Ground-state phase diagram of the lattice gas on the body-centred tetragonal lattice

The infinite body-centred tetragonal lattice consists of the integer points (x, y, z) with all three coordinates even or all odd, with metric R² = x² + y² + 3z². Each site has an occupation n = 0 or 1, and H = Σ V nᵢnⱼ + Σ W nᵢnⱼnₖ − Σ μ nᵢ, counting each pair once, with couplings labelled by symmetry class. W acts on every image of the triangle (0,0,0), (2,0,0), (1,1,1) (8 per site).

class | R² | example | pairs per site
1 | 4 | (0,0,0) to (2,0,0) | 2
2 | 5 | (0,0,0) to (1,1,1) | 4

Bound the ground-state energy per site, E₀, for all real V₁, V₂, W and μ.

With spatial averages θ = ⟨n⟩, P = ⟨nᵢnⱼ⟩ and T = ⟨nᵢnⱼnₖ⟩, the energy per site is E = −μθ + 2V₁P₁ + 4V₂P₂ + 8WT. An inequality that holds in every state of a small cluster can be averaged over all the cluster's symmetry images. That makes it a linear constraint on these moments in any configuration, periodic or not. Below, a, b, c, … are the values on a cluster's sites, in order, and brackets give the classes of their pairs.

On the triangle a (0,0,0), b (2,0,0), c (1,1,1) [ac, bc in class 2; abc in T], ⟨ac(1−b) + bc(1−a)⟩ = 2P₂ − 2T, so L₁ = P₂ − T ≥ 0.
On the triangle a (0,0,0), b (2,0,0), c (1,1,1) [ab in class 1; abc in T], L₂ = ⟨ab(1−c)⟩ = P₁ − T ≥ 0.
On (0,0,0), (2,0,0), (1,1,1) [ab in class 1; ac, bc in 2; abc in T], ⟨a(1−b)(1−c) + b(1−a)(1−c)⟩ = 2θ − 2P₁ − 2P₂ + 2T, so L₃ = θ − P₁ − P₂ + T ≥ 0.
On the sites of L₁, L₄ = ⟨c(1−a)(1−b)⟩ = θ − 2P₂ + T ≥ 0.
On the sites of L₃, L₅ = ⟨(1−a)(1−b)(1−c)⟩ = 1 − 3θ + P₁ + 2P₂ − T ≥ 0.
On the tetrahedron a (0,0,0), b (2,0,0), c (1,−1,1), d (1,1,1), add these lines, whose means follow the arrows:
  a + b + c + d → 4θ
  −2(ab + cd) → −4P₁
  −2(ac + ad + bc + bd) → −8P₂
  3(abc + abd + acd + bcd) → 12T
Over 2⁴ states the least sum is 0, so L₆ = θ − P₁ − 2P₂ + 3T ≥ 0.
On the sites of L₆, add:
  −4(a + b + c + d) → −16θ
  4(ab + cd) → 8P₁
  4(ac + ad + bc + bd) → 16P₂
  −3(abc + abd + acd + bcd) → −12T
Over 2⁴ states the least sum is −4, so L₇ = 1 − 4θ + 2P₁ + 4P₂ − 3T ≥ 0.

These, with the obvious T ≥ 0, enclose a polytope with 6 vertices. As E is linear, its least value at a vertex bounds E₀ from below.

vertex | k with Lₖ = 0 | θ | P₁ | P₂ | T | E
I | 1, 2, 3, 4, 5, 7 | 1 | 1 | 1 | 1 | 2V₁ + 4V₂ + 8W − μ
II | 1, 2, 3, 4, 6 | 0 | 0 | 0 | 0 | 0
III | 1, 3, 5, 6, 7 | 1/2 | 1/2 | 0 | 0 | (2V₁ − μ)/2
IV | 2, 4, 5, 6, 7 | 1/2 | 0 | 1/4 | 0 | (2V₂ − μ)/2
V | 3, 4, 5, 6 | 3/4 | 1/2 | 1/2 | 1/4 | (4V₁ + 8V₂ + 8W − 3μ)/4
VI | 1, 2, 7 | 1/4 | 0 | 0 | 0 | −μ/4

Periodic structures realize these:
I: the full lattice.
II: the empty lattice.
III: particles only where x ≡ 0 mod 2 (2-site cell, space group P4/mmm).
IV: particles only where x − y ≡ 0 mod 4 (2-site cell, space group Cmmm).
V: vacancies only where x + y + z ≡ 0 mod 4 (4-site cell, space group I4/mmm).
VI: particles only where x + y + z ≡ 0 mod 4 (4-site cell, space group I4/mmm).

As all 6 are realized, the bound is always exact. A realized vertex is a ground state wherever no adjacent vertex (in brackets) is lower, for example:
IV: 4V₁ + 6V₂ + 16W ≥ μ (I), μ ≥ 2V₂ (II), V₁ ≥ V₂ (III), 4V₁ + 4V₂ + 8W ≥ μ (V), μ ≥ 4V₂ (VI).
V: 4V₁ + 8V₂ + 24W ≥ μ (I), 3μ ≥ 4V₁ + 8V₂ + 8W (II), μ ≥ 8V₂ + 8W (III), μ ≥ 4V₁ + 4V₂ + 8W (IV).
VI: 8V₁ + 16V₂ + 32W ≥ 3μ (I), μ ≥ 0 (II), 4V₁ ≥ μ (III), 4V₂ ≥ μ (IV).

The last table starts from the box in which each moment has its own range, and admits the Lₖ by cluster size. It counts the region's vertices and those that a structure realizes. The searches whose results were kept took 0.07 s, with candidate clusters and inequalities already listed.

inequalities | vertices | realized | relative volume
none | 16 | 2 | 384
up to 3 sites | 6 | 4 | 1.33
up to 4 sites | 6 | 6 | 1.00